Exactly solvable pieces for the spin-1 Heisenberg model on the anisotropic honeycomb lattice, J = (3/4, 1)

Spins 1 sit on the infinite anisotropic honeycomb lattice. Its 2D cell has two sites (A1, A2), and A2(−1,0) is A2 shifted by (−1,0) cells. Each cell's three bonds form two symmetry classes:
class 1, J₁ = 3/4: A1–A2, A1–A2(−1,0) (making chains)
class 2, J₂ = 1: A1–A2(0,−1) (making dimers)
H = Σ J Sᵢ·Sⱼ counts each bond once, with ħ = 1. Bound the ground-state energy per site, e.

Decimal bounds are rounded outwards (lower ones down, upper ones up). Gaps and percentages come from the printed numbers.

Let cₖ be the mean of ⟨S·S⟩ over class k. The classes have 1 and 1/2 bonds per site, so e = (3/4)c₁ + (1/2)c₂. An operator inequality on a small piece, averaged over its symmetry copies, constrains c₁ and c₂ in any state. Minimizing e under such constraints gives a lower bound. A piece's sites are numbered as listed, and a sum of spins shares its letter with its quantum number.

Single bonds allow −2 ≤ c₁, c₂ ≤ 1, so e ≥ −5/2, with the optimum c = (−2, −2).

Stars.
(a) On the two-arm star {A1, A2, A2(0,−1)}, K = S₂+S₃ and T = S₁+K give S₁·K = (1/2)T(T+1) − (1/2)K(K+1) − 1, with minimum −3 at (K, T) = (2, 1) (next −2 at (1, 0), then −1 at (1, 1) and (2, 2)). Its bonds 1–2 (class 1) and 1–3 (class 2) give c₁ + c₂ ≥ −3, which the last optimum's −4 violates.
(b) On the three-arm star {A1, A2, A2(−1,0), A2(0,−1)}, K = S₂+S₃+S₄ and T = S₁+K give S₁·K = (1/2)T(T+1) − (1/2)K(K+1) − 1, with minimum −4 at (K, T) = (3, 2) (next −3 at (2, 1), then −2 at (1, 0)). Its bonds 1–2, 1–3 (class 1) and 1–4 (class 2) give 2c₁ + c₂ ≥ −4, which the last optimum's −6 violates.
By (a) and (b), e = (1/4)(c₁ + c₂) + (1/4)(2c₁ + c₂) ≥ −3/4 − 1 = −7/4, now at c = (−1, −2).

Trial states give upper bounds.
Put A2 down and A1 up in every cell. Then 2 of 2 and 1 of 1 bonds are antiparallel, so c = (−1, −1) and e ≤ −5/4 = −1.25.
On each antiparallel bond, with i up and j down, now apply exp(−2iθ SˣᵢSʸⱼ), and write s = sin θ, u = cos θ. These gates commute, and a partner of spin S shortens a site's mean spin by u^(2S). Summing 2S over a site's partners gives m = 6. With g = uᵐ⁻¹, a gated bond's ⟨S·S⟩ is multiplied by gᵢgⱼ + s(gᵢ + gⱼ):
  c₁ = −u¹⁰ − 2su⁵
  c₂ = −u¹⁰ − 2su⁵
At s = 0.18, c ≈ (−1.1797, −1.1797) and e ≤ −1.4746.

Each row keeps the pieces above it, except in the last column. Gaps run from the exact fractions above to the −1.4746 of the gated state, relative to its magnitude.
pieces added | inequalities kept for these pieces (the strongest for each left side) | e ≥ | gap | e ≥ from these and single bonds
single bonds | 4 | −2.5000 | 70% | −2.5000
stars | 3 | −1.7500 | 19% | −1.7500
Of the inequalities kept in all rows together, one isn't printed above, as no bound in the table needs it.

So −1.7500 ≤ e ≤ −1.4746. The gated state leaves slack 0.6406 in (a) and 0.4609 in (b). Multiplied by 1/4 and 1/4, that is 58% and 42% of the gap of 0.2754. With e ≤ −1.4746, the inequalities above force c₁ ≤ −0.632; c₂ ≤ 0.051.

Varying J₁ alone also uses:
  2c₁ ≥ −3, from equal weights on the two-arm star {A1, A2, A2(−1,0)}
The bound is then a broken line:
J₁ | optimal c | e ≥
0 to 1 | (−1, −2) | −1 − J₁
1 to 2 | (−3/2, −1) | −1/2 − (3/2)J₁